Gap of a frustration-free condensate with 4 modes

N bosons with annihilators a, b, c, d have the Hamiltonian H/N, where H = B₁†B₁ + B₂†B₂ + B₃†B₃ + B₄†B₄ + B₅†B₅ + B₆†B₆ and
B₁ = ab − 2ac
B₂ = 4ad − b²
B₃ = 2ad − bc
B₄ = b² − 4c²
B₅ = bc − 2c²
B₆ = bd − 2cd
Bound the least nonzero level Δ as N → ∞.

All bounds are rounded outwards (lower ones down, upper ones up).

H is a sum of positive terms hᵢⱼ, one for each pair of particles. On monomials in the creation operators it acts by differentiation, and is an integer matrix. It conserves n(b) + n(c) + 2n(d). Two particles: H = [[1,−2], [−2,4]] on ab,ac; H = [[20,−8,−2,0], [−4,4,0,−8], [−2,0,2,−4], [0,−8,−2,40]] on ad,b²,bc,c²; H = [[1,−2], [−2,4]] on bd,cd; and H = 0 on any other pair. So a pair term has norm at most 41.971.

Upper bounds. A condensate φ on which every B vanishes has zero energy. Move one boson to an eigenvector of the weighted sum of ∇B∇Bᵀ/|φ|². That state is an eigenstate of H/N up to an error of order 1/√N, so each nonzero eigenvalue x is at least Δ. A search for condensates with low x gave these examples. By amplitudes a:b:c:d,
1:0:0:0 has [[0,0,0,0], [0,1,−2,0], [0,−2,4,0], [0,0,0,20]], x²(x − 5)(x − 20) = 0, so Δ ≤ 5.
0:0:0:1 has [[20,0,0,0], [0,1,−2,0], [0,−2,4,0], [0,0,0,0]], x²(x − 5)(x − 20) = 0, so Δ ≤ 5.
1:12:6:36 has [[25920,−3888,−864,720], [−3888,2521,−3746,−108], [−864,−3746,7780,−24], [720,−108,−24,20]]/1477, x²(311647x² − 7646851x + 36701932) = 0, so Δ ≤ 6.546.
1:2:1:1 has [[20,−18,−4,20], [−18,36,−36,−18], [−4,−36,80,−4], [20,−18,−4,20]]/7, x²(7x² − 156x + 792) = 0, so Δ ≤ (78 − 6√15)/7 ≤ 7.824.
1:4:2:4 has [[320,−144,−32,80], [−144,153,−162,−36], [−32,−162,356,−8], [80,−36,−8,20]]/37, x²(1369x² − 31413x + 178164) = 0, so Δ ≤ 10.26.

Lower bounds. H² sums products of pair terms that coincide (≥ 0), share one particle (T) or are disjoint (R ≥ 0). If T + tR ≥ κH for n particles and some fixed t, averaging over the n-subsets of N particles gives T + tR(n − 3)/(N − 3) ≥ κH(N − 2)/(n − 2). For large N the left side is at most H², so Δ ≥ κ/(n − 2). For n = 3, κ is the least generalized eigenvalue away from the zero mode. On the classes of connected states on which H acts, leaving out repeated spectra:
a²b,a²c: H = [[2,−4], [−4,8]], T = [[10,−20], [−20,40]], κ = 5
a²d,ab²,abc,ac²: H = [[40,−8,−2,0], [−8,6,−2,−8], [−4,−4,7,−8], [0,−8,−4,48]], T = [[800,−168,−34,8], [−168,50,8,−64], [−68,16,56,−220], [8,−64,−110,688]], 46κ³ − 1776κ² + 19067κ − 39015 = 0, κ = 2.660
abd,acd,b³,b²c,bc²,c³: H = [[22,−4,−24,−4,0,0], [−4,28,0,−8,−4,0], [−4,0,12,0,−8,0], [−2,−4,0,8,−4,−24], [0,−2,−24,−4,44,−12], [0,0,0,−8,−4,120]], T = [[158,−164,−240,0,152,96], [−164,364,192,−64,−168,24], [−40,32,96,0,−96,96], [0,−32,0,168,24,−1968], [76,−84,−288,24,496,−1368], [16,4,96,−656,−456,9624]], κ = 1.887
So Δ ≥ 1.88.
For n = 4, t = 1, κ is the least generalized eigenvalue away from the zero mode. On the classes of connected states on which H acts, leaving out repeated spectra:
a³b,a³c: H = [[3,−6], [−6,12]], T + R = [[30,−60], [−60,120]], κ = 10
a³d,a²b²,a²bc,a²c²: H = [[60,−8,−2,0], [−12,8,−4,−8], [−6,−8,12,−12], [0,−8,−6,56]], T + R = [[2400,−336,−68,16], [−504,124,−12,−112], [−204,−24,194,−544], [24,−112,−272,1520]], 46κ³ − 3557κ² + 79514κ − 433860 = 0, κ = 8.059
a²bd,a²cd,ab³,ab²c,abc²,ac³: H = [[43,−6,−24,−4,0,0], [−6,52,0,−8,−4,0], [−8,0,15,−2,−8,0], [−4,−8,−6,14,−8,−24], [0,−4,−24,−8,53,−18], [0,0,0,−8,−6,132]], T + R = [[1206,−508,−792,−44,176,96], [−508,1888,288,−280,−268,48], [−264,96,270,0,−176,192], [−44,−280,0,370,−172,−2304], [176,−268,−528,−172,1440,−2604], [32,16,192,−768,−868,12648]], κ = 7.254
the 9 states connected to a²d²: κ = 5.602
So Δ ≥ 2.80.

Lower bounds on Δ as n grows. Knabe's version uses only the n-particle gap ε and the pair term's norm, and the other columns are κ/(n − 2):
n | largest matrix | gap ε of H ≥ | Knabe (ε − 41.971)/(n − 2) | t = 0 | t = 1 | t = 100 | seconds
3 | 6 | 6.463 | none | 1.88 | 1.88 | 1.88 | 0.05
4 | 9 | 12.36 | none | 2.16 | 2.80 | 4.34 | 0.06
5 | 12 | 20 | none | 2.39 | 3.55 | 5 | 0.08
7 | 20 | 30 | none | 2.73 | 4.68 | 5 | 0.1
10 | 36 | 45 | 0.378 | 3.00 | 5 | 5 | 0.2
15 | 72 | 70 | 2.15 | 3.10 | 5 | 5 | 0.9
25 | 182 | 119.9 | 3.38 | 3.13 | 4.99999 | 4.99999 | 2

So Δ = 5 exactly. A worst state (uncertified) at n = 25, t = 100 has mean composition 96:1:3:≈0%, against 100:0:0:0% for the nearest tied best condensate above.